How much charge puts SH¹⁶⁺'s 3dδ level at −18?

An electron in ℝ³ has H = −½Δ − λ(16/r_A + 1/r_B) in atomic units, with A and B fixed 0.25 apart. 3dδ is the lowest level with axial angular momentum 2. We enclose the coupling λ at which its energy is −18.

Bounds are rounded outwards (lower ones down, upper ones up), and the denominator ⟨P·WP⟩ is rounded down. Gaps come from the printed bounds.

Put ξ = (r_A+r_B)/0.25, η = (r_B−r_A)/0.25 and ψ = (x+iy)²e^(−0.75ξ)P(ξ,η), with AB along z. Times 2r_Ar_B, the equation becomes LP = λWP, with W = 4.25ξ + 3.75η ≥ 0.5 and
LP = −(ξ²−1)(P_ξξ − 1.5P_ξ) − 6ξ(P_ξ − 0.75P) − (1−η²)(P_ηη − 0.5625P) + 6ηP_η.
L is symmetric for the weight [(ξ²−1)(1−η²)]²e^(−1.5ξ), under which ξ and η are independent, with ⟨ξ⟩ = 145/39, ⟨ξ²⟩ = 619/39, ⟨η²⟩ = 1/7, ⟨η⁴⟩ = 1/21, ⟨η⁶⟩ = 5/231, ⟨η⁸⟩ = 5/429 and ⟨η¹⁰⟩ = 1/143.

λ is the lowest eigenvalue of this problem, and Temple's bound needs a floor ρ under the second. The values of 1/λ are the eigenvalues of the attraction relative to −½Δ + 18. For one charge Z they are (1/6)Z times 1/3 (once), 1/4, 1/5, …, from hydrogen's levels at m = 2. By Weyl's inequality, the sum's second is at most A's second plus B's first. So 1/λ₂ ≤ (8/3)(1/4) + (1/6)(1/3), and ρ = 18/13 will do. Adding the two top ones already gives λ ≥ 18/17.

L acts as
L(1) = 0.5625 + 4.5ξ − 0.5625η²,
L(η) = 6.5625η + 4.5ξη − 0.5625η³,
L(η²) = −2 + 14.5625η² + 4.5ξη² − 0.5625η⁴,
L(η³) = −6η + 24.5625η³ + 4.5ξη³ − 0.5625η⁵,
so P = 12 + 8η + 3η² + η³ has LP = 0.75 + 54ξ + 46.5η + 36ξη + 36.9375η² + 13.5ξη² + 20.0625η³ + 4.5ξη³ − 1.6875η⁴ − 0.5625η⁵ and WP = 51ξ + 45η + 34ξη + 30η² + 12.75ξη² + 11.25η³ + 4.25ξη³ + 3.75η⁴.
Then ⟨P·LP⟩/⟨P·WP⟩ ≈ 2894.742/2717.735, the mean, is between 1.06513 and 1.06514, so λ ≤ 1.06514. The residual f = LP − 1.07WP is
0.75 − 0.57ξ − 1.65η − 0.38ξη + 4.8375η² − 0.1425ξη² + 8.025η³ − 0.0475ξη³ − 5.7η⁴ − 0.5625η⁵.
Averaged over η, f² is about 1.950 − 1.505ξ + 0.3715ξ², and its exact coefficients give ⟨f²⟩ ≤ 2.26. The variance is at most ⟨f²/W⟩/⟨P·WP⟩, and W ≥ 0.5 puts that under 2.26/(0.5×2717.735) ≤ 0.00167. Temple's bound, mean − variance/(ρ − mean), is λ ≥ 1.06513 − 0.00167/(18/13 − 1.06514) ≥ 1.0599.

Goerisch's device recovers what W ≥ 0.5 wastes: for any polynomial w, ⟨f²/W⟩ ≤ 2⟨fw⟩ − ⟨Ww²⟩ + ⟨(f−Ww)²⟩/0.5. From 4.52 at w = 0, the best w of degrees (0,1) in ξ and η gives 1.30 (λ ≥ 1.06363), (1,2) gives 0.822 (λ ≥ 1.06418), (1,4) gives 0.218 (λ ≥ 1.06487), (2,6) gives 0.142 (λ ≥ 1.06496) and (4,8) gives 0.117 (λ ≥ 1.06499).

At w = 0, dropping any term but the 12 from 12 + 8η + 3η² + η³ leaves only λ ≤ 1.09 without 8η, [0.93, 1.07] without 3η² and [1.0552, 1.0652] without η³.

Lehmann's method maximizes Temple's bound over all P of given degrees in ξ and η, still with ρ = 18/13. The small w has the same degrees as P, and the large w, which the gap refers to, one more in ξ and two more in η. Each row raises whichever degree turns out to help more.
degrees | λ ≥ (small w) | λ ≥ (large w) | λ ≤ | gap/λ | time
(0,0) | 0.065 | 1.014 | 1.090 | 7.1% | 1 ms
(0,1) | 1.0101 | 1.0610 | 1.0663 | 0.50% | 2 ms
(0,2) | 1.06222 | 1.06483 | 1.06515 | 0.030% | 3 ms
(0,3) | 1.06459 | 1.06500 | 1.06513 | 0.012% | 4 ms
(1,3) | 1.065003 | 1.065081 | 1.065109 | 0.0026% | 10 ms
(2,3) | 1.0650669 | 1.0650983 | 1.0651075 | 0.00086% | 30 ms
(3,3) | 1.0650821 | 1.0651031 | 1.0651074 | 0.00040% | 40 ms
(3,4) | 1.0651007 | 1.0651048 | 1.0651071 | 0.00022% | 70 ms
(4,4) | 1.06510487 | 1.06510625 | 1.06510704 | 7.4×10⁻⁵% | 0.1 s

By scaling, charges 16 and 1 at the distance 0.25λ have the energy (−18)/λ². By the virial theorem, distance times energy falls as they part, so SH¹⁶⁺ at 0.25 has 3dδ above (−18)/1.065106 ≥ −16.90.